Exactly solvable pieces for the SU(4) Heisenberg model on the square lattice

SU(4) spins, each with four colours, sit on the infinite square lattice. Its 2D cell has one site (A), and A(1,0) is A shifted by (1,0) cells. Each cell's two bonds are equivalent, with J = 1: A–A(1,0), A–A(0,1).
H = Σ J Pᵢⱼ counts each bond once, and Pᵢⱼ swaps two sites' colours. Bound the ground-state energy per site, e.

Let p be the mean of ⟨P⟩ over the bonds. There are 2 bonds per site, so e = 2p. An operator inequality on a small piece, averaged over its symmetry copies, constrains p in any state. Minimizing e under such constraints gives a lower bound. A piece's sites are numbered as listed. The sum C of all swaps within a set equals Σ (column − row) over the boxes of its Young diagram, which has at most four rows, and subsets' diagrams combine by the Littlewood–Richardson rule. Diagrams are given by row lengths, in the order of the C terms.

Single bonds allow −1 ≤ p ≤ 1, so e ≥ −2, with the optimum p = −1.

Stars.
(a) On the four-arm star {A, A(1,0), A(−1,0), A(0,1), A(0,−1)}, P₁₂+P₁₃+P₁₄+P₁₅ = C(1…5) − C(2…5) has minimum −3, at [2,1³] [2,1,1] (C = −5, −2), and next −2, for example at [2,2,1] [2,2] (C = −2, 0). Its four bonds give 4p ≥ −3, which the last optimum's −4 violates.
By (a), e = (1/2)(4p) ≥ −3/2, now at p = −3/4.

Complete multipartite pieces gain nothing, as p = −3/4 still satisfies the one inequality kept for these pieces: 4p ≥ −4, from equal weights on the square {A, A(1,1), A(1,0), A(0,1)} (opposite corners first).

Trial states give upper bounds.
A group of n sites, antisymmetrized in n colours, has P = −1 inside. Between groups of n and m sites with s colours in common, ⟨P⟩ = s/(nm).
Colour {A, A(0,−1)} with 1,2 and {A(0,1), A(0,2)} with 3,4, and repeat by (2,0) and (1,−2). Then p = (2 × (−1) + 6 × 0)/8 = −1/4, so e ≤ −1/2 = −0.5.
Colour {A, A(1,0), A(0,−1), A(1,−1)} with 1,2,3,4, and repeat by (2,0) and (0,2). Then p = (4 × (−1) + 4 × 1/4)/8 = −3/8, so e ≤ −3/4 = −0.75.
Random colours have e = 1/2, and the second state gains 5/4 on that.

Each row keeps the pieces above it, except in the last column. Gaps run from the exact fractions above to the −3/4 of the second state, relative to that gain.
pieces added | inequalities kept for these pieces (the strongest for each left side) | e ≥ | gap | e ≥ from these and single bonds
single bonds | 2 | −2.0000 | 100% | −2.0000
stars | 1 | −1.5000 | 60% | −1.5000
complete multipartite pieces | 1 | −1.5000 | 60% | −2.0000

So −1.5000 ≤ e ≤ −0.7500.

With unweighted pieces alone, the bound depends on the number of colours as follows:
colours | inequalities that decide | e ≥
2 | 4p ≥ −1 (four-arm star) | −1/2
3 | 4p ≥ −2 (four-arm star) | −1
4 | 4p ≥ −3 (four-arm star) | −3/2
5, 6 or 8 | p ≥ −1 (bond) | −2